Self-gravitating matter in 2D: 5 fermions (3 up, 2 down)

In the 2D continuum, with ħ = G = m = 1, 5 fermions (3 up, 2 down) have H = Σ pᵢ²/2 − Σ 1/rᵢⱼ, with 10 pairs. Bound the lowest energy E at zero total momentum.

Final and intermediate bounds are rounded outwards (lower ones down, upper ones up). Gaps come from the printed bounds.

1. Pairs. Since Σ pᵢ² = Σ (pᵢ − pⱼ)²/5, H is 2/5 of a sum over pairs of −∇² − 5/(2r), whose lowest even and odd levels are −25/4 and −25/36. Ignoring the Pauli principle, E ≥ −4·(25/4) = −25.
The swaps of internal states sum to at least the total content (column − row) of the Young diagram with rows 3, 2, which is 3 − 1 = 2. So on average at least 6 pairs are odd in space, and E ≥ −(2/5)(4·(25/4) + 6·(25/36)) = −35/3 ≥ −11.667.

2. Each particle as a nucleus. Following Lévy-Leblond, H = Σᵢ Σⱼ (pⱼ²/8 − 1/(2rᵢⱼ)) over j ≠ i. For each i the other 4 are independent fermions with levels −1/(2n²), where n = 1/2, 3/2, 5/2, … has 1, 3, 5, … orbitals.
For five choices of i they fill the shells as 2, 2, and Σ 1/n² = 2/(1/4) + 2/(9/4) = 80/9.
So E ≥ −(1/2)·(5·(80/9)) = −200/9 ≥ −22.223.

3. A determinant. Fill the unit oscillator's orbitals, labelled by right and left circular quanta: (0,0) (1,0) (0,1) for spin up; (0,0) (1,0) for spin down. The pair distribution follows from the form factors ⟨a|e^(ik·r)|b⟩, quoted without e^(−x/2), where x = k²/2. Each mode contributes the Laguerre polynomial Lₙ(y) on the diagonal, and the squared modulus (m!/n!)y^(n−m)[Lₘ^(n−m)(y)]² between m < n quanta, with y = x/2. The squared form factors between different orbitals are x/2 for (0,0)(1,0), (0,0)(0,1); x²/4 for (1,0)(0,1).
The diagonal form factors sum to 5 − 3x/2, whose square is 25 − 15x + 9x²/4.
Exchange removes the sum of all squared moduli, 3 + x² (spin up) and 2 + x²/4 (spin down).
Halving the rest, Σ⟨e^(ik·rᵢⱼ)⟩ = (10 − 15x/2 + x²/2)e^(−x). By Fourier transformation, xʲe^(−x) adds to ⟨rˢ⟩ the Gaussian's value times (−s/2)(1 − s/2)…(j − 1 − s/2).
In Σ⟨1/rᵢⱼ⟩ the powers of x count as 1, 1/2, 3/4 times √(π/2), which gives (10 − 15/4 + 3/8)·√(π/2) ≥ 8.3032.
No particle can lose a quantum, so the centre of mass is in its ground state, and the relative motion has the oscillator energy 3 + 4 = 7, half of it kinetic.
The best dilation gives E ≤ −8.3032²/14 ≤ −4.924. Jensen's inequality with Σ⟨rᵢⱼ²⟩ = 35 would have given only −10³/(35·14) ≤ −2.040.

Result: −11.667 ≤ E ≤ −4.924. Relative to the trial state's total binding, 4.924, the gaps are 408% (pairs), 137% (even and odd pairs) and 351% (Lévy-Leblond). As bosons in one Gaussian, the 5 would reach −(10·√(π/2))²/8 ≤ −19.634, so the Pauli principle costs at least 7.967.

Second case. With ħ = G = m = 1, 5 fermions with 2, 1, 1 and 1 in four internal states have H = Σ pᵢ²/2 − Σ 1/rᵢⱼ, with 10 pairs.

1. Pairs. Since Σ pᵢ² = Σ (pᵢ − pⱼ)²/5, H is 2/5 of a sum over pairs of −∇² − 5/(2r), whose lowest even and odd levels are −25/4 and −25/36. Ignoring the Pauli principle, E ≥ −4·(25/4) = −25.
The swaps of internal states sum to at least the total content (column − row) of the Young diagram with rows 2, 1, 1, 1, which is 1 − 1 − 2 − 3 = −5. So on average at least 5/2 pairs are odd in space, and E ≥ −(2/5)((15/2)(25/4) + (5/2)(25/36)) = −175/9 ≥ −19.45.

2. Each particle as a nucleus. Following Lévy-Leblond, H = Σᵢ Σⱼ (pⱼ²/8 − 1/(2rᵢⱼ)) over j ≠ i. For each i the other 4 are independent fermions with levels −1/(2n²), where n = 1/2, 3/2, 5/2, … has 1, 3, 5, … orbitals.
For two choices of i they fill the shells as 4, and Σ 1/n² = 4/(1/4) = 16.
For three choices of i they fill the shells as 3, 1, and Σ 1/n² = 3/(1/4) + 1/(9/4) = 112/9.
So E ≥ −(1/2)·(2·16 + 3·(112/9)) = −104/3 ≥ −34.67.

3. A determinant. Fill the unit oscillator's orbitals, labelled by right and left circular quanta: (0,0) (1,0) for one internal state; (0,0) for three internal states. The squared form factors between different orbitals are x/2 for (0,0)(1,0).
The diagonal form factors sum to 5 − x/2, whose square is 25 − 5x + x²/4.
Exchange removes the sum of all squared moduli, 2 + x²/4 (one internal state) and 1 (each of three internal states).
Halving the rest, Σ⟨e^(ik·rᵢⱼ)⟩ = (10 − 5x/2)e^(−x).
In Σ⟨1/rᵢⱼ⟩ the powers of x count as 1, 1/2 times √(π/2), which gives (10 − 5/4)·√(π/2) ≥ 10.966.
No particle can lose a quantum, so the centre of mass is in its ground state, and the relative motion has the oscillator energy 1 + 4 = 5, half of it kinetic.
The best dilation gives E ≤ −10.966²/10 ≤ −12.02. Jensen's inequality with Σ⟨rᵢⱼ²⟩ = 25 would have given only −10³/(25·10) = −4.

Result: −19.45 ≤ E ≤ −12.02. Relative to the trial state's total binding, 12.02, the gaps are 108% (pairs), 61.8% (even and odd pairs) and 188% (Lévy-Leblond). As bosons in one Gaussian, the 5 would reach −(10·√(π/2))²/8 ≤ −19.63, so the Pauli principle costs at least 0.18.